Quantum free energy of a well with a radial sextic term at T = 1/3

With ħ and Boltzmann's constant 1, H = (p_x² + p_y²)/2 + V on the whole plane, and V = −2x² + (1/2)(x² + y²)³. Bound F = −T ln Z, where Z = tr e^(−H/T).

Bounds are rounded outwards (lower ones down, upper ones up), and the gaps between them come from the printed numbers, unless stated otherwise.

Expanded, V = (1/2)x⁶ + (3/2)x⁴y² + (3/2)x²y⁴ + (1/2)y⁶ − 2x².

Take a Gaussian state centred at 0 with covariances [1/3, 0; 0, 2/9] in position and [17/22, 0; 0, 25/22] in momentum. By Wick, ⟨x⁶⟩ = 5/9, ⟨x⁴y²⟩ = 2/27, ⟨x²y⁴⟩ = 4/81, ⟨y⁶⟩ = 40/243 and ⟨x²⟩ = 1/3, so ⟨H⟩ = 21/22 + 5/18 + 1/9 + 2/27 + 20/243 − 2/3 = 2227/2673. The covariances' product has eigenvalues (n + ½)² = 25/99, 17/66, and those Bose occupations give the entropy S = Σ[(n + 1)ln(n + 1) − n ln n] ≈ 0.0619. Any state has ⟨H⟩ − TS ≥ F (Gibbs–Bogoliubov), so F ≤ 0.8126.

Oscillator states |n,m⟩ of frequencies 8/5 and 11/5 have ⟨H⟩ ≈ 0.30518n³ + 0.39950n²m + 0.29055nm² + 0.11739m³ + 0.65752n² + 0.69005nm + 0.32136m² + 0.50538n + 1.6798m + 0.81444, whose lowest values are 0.814, 2.283, 2.933, 5.781, 6.399, 6.897. By Peierls's inequality their Boltzmann factors sum to at most Z, so all those with n, m ≤ 17 together give F ≤ 0.8099.

From below, V = (13/54)x² + (121/54)y² − 1331/729 + P with P = ((1/2)x² + (1/2)y² + 11/9)(x² + y² − 11/9)² ≥ 0. Dropping P lowers every level, and leaves a harmonic well with floor −1331/729 and ω² = 13/27, 121/27. The floor plus Σ T ln(2 sinh(ω/2T)), about −1.8258 + 0.3025 + 1.0579, gives F ≥ −0.4654.

Golden–Thompson, tr e^(A+B) ≤ tr e^A e^B, puts F above its classical value: Z ≤ (T/2π) ∫e^(−V/T). The first factor is 0.05305, and interval arithmetic puts the integral at most 60.96, so F ≥ −0.3913.

Jensen's inequality for paths about their centroid (Feynman–Hibbs) smears V with variance 1/(12T) = 1/4 into (1/2)x⁶ + (3/2)x⁴y² + (3/2)x²y⁴ + (1/2)y⁶ + (9/4)x⁴ + (9/2)x²y² + (9/4)y⁴ + (1/4)x² + (9/4)y² − 1/8. The same formula then bounds Z from below, with an integral of at least 0.85599, so F ≤ 1.0307.

Another split, picked for its gap in a larger basis, is V = (73/24)x² + (121/24)y² − 1331/216 + P with P = ((1/2)x² + (1/2)y² + 11/6)(x² + y² − 11/6)². Now keep P, and let Π project on the harmonic well's states of few quanta. The levels of ΠHΠ bound F from above. Replacing P by the smaller PΠ(ΠPΠ)⁻¹ΠP (Bazley–Fox) bounds it from below, and changes only finitely many harmonic levels, so the rest sum exactly. Gaps are relative to the estimated mean energy above V's minimum, Δ ≈ 2.21.
quanta | states | F ≥ | F ≤ | gap/Δ | time
1 | 3 | 0.221 | 1.130 | 41% | <0.01 s
2 | 6 | 0.548 | 0.654 | 4.8% | <0.01 s
4 | 15 | 0.587 | 0.640 | 2.4% | <0.01 s
6 | 28 | 0.595 | 0.609 | 0.63% | 0.01 s
8 | 45 | 0.6001 | 0.6033 | 0.14% | 0.02 s
12 | 91 | 0.60082 | 0.60125 | 0.019% | 0.04 s
16 | 153 | 0.600982 | 0.601047 | 0.0029% | 0.1 s
22 | 276 | 0.6009961 | 0.6010000 | 0.00018% | 0.4 s
With 28 states the first levels lie in [0.61, 0.63], [1.63, 1.67], [2.62, 2.65], [3.74, 3.84], [4.11, 4.16], [5.33, 5.37]. With the first split, 45 states would leave an unrounded gap of 13% of Δ.

These are the bounds on F over a range of temperatures, with each simple method's parameters chosen anew.
T | harmonic: F ≥ | classical: F ≥ | 276 states | Gaussian: F ≤ | Peierls: F ≤ | Hibbs: F ≤
2/3 | −0.710 | −0.238 | [0.453, 0.454] | 0.733 | 0.711 | 0.612
1/3 | −0.466 | −0.392 | [0.600, 0.601] | 0.813 | 0.810 | 1.031
1/6 | −0.412 | −0.721 | [0.616, 0.617] | 0.817 | 0.815 | 3.062
1/12 | −0.407 | −1.013 | [0.616, 0.617] | 0.817 | 0.814 | 22.769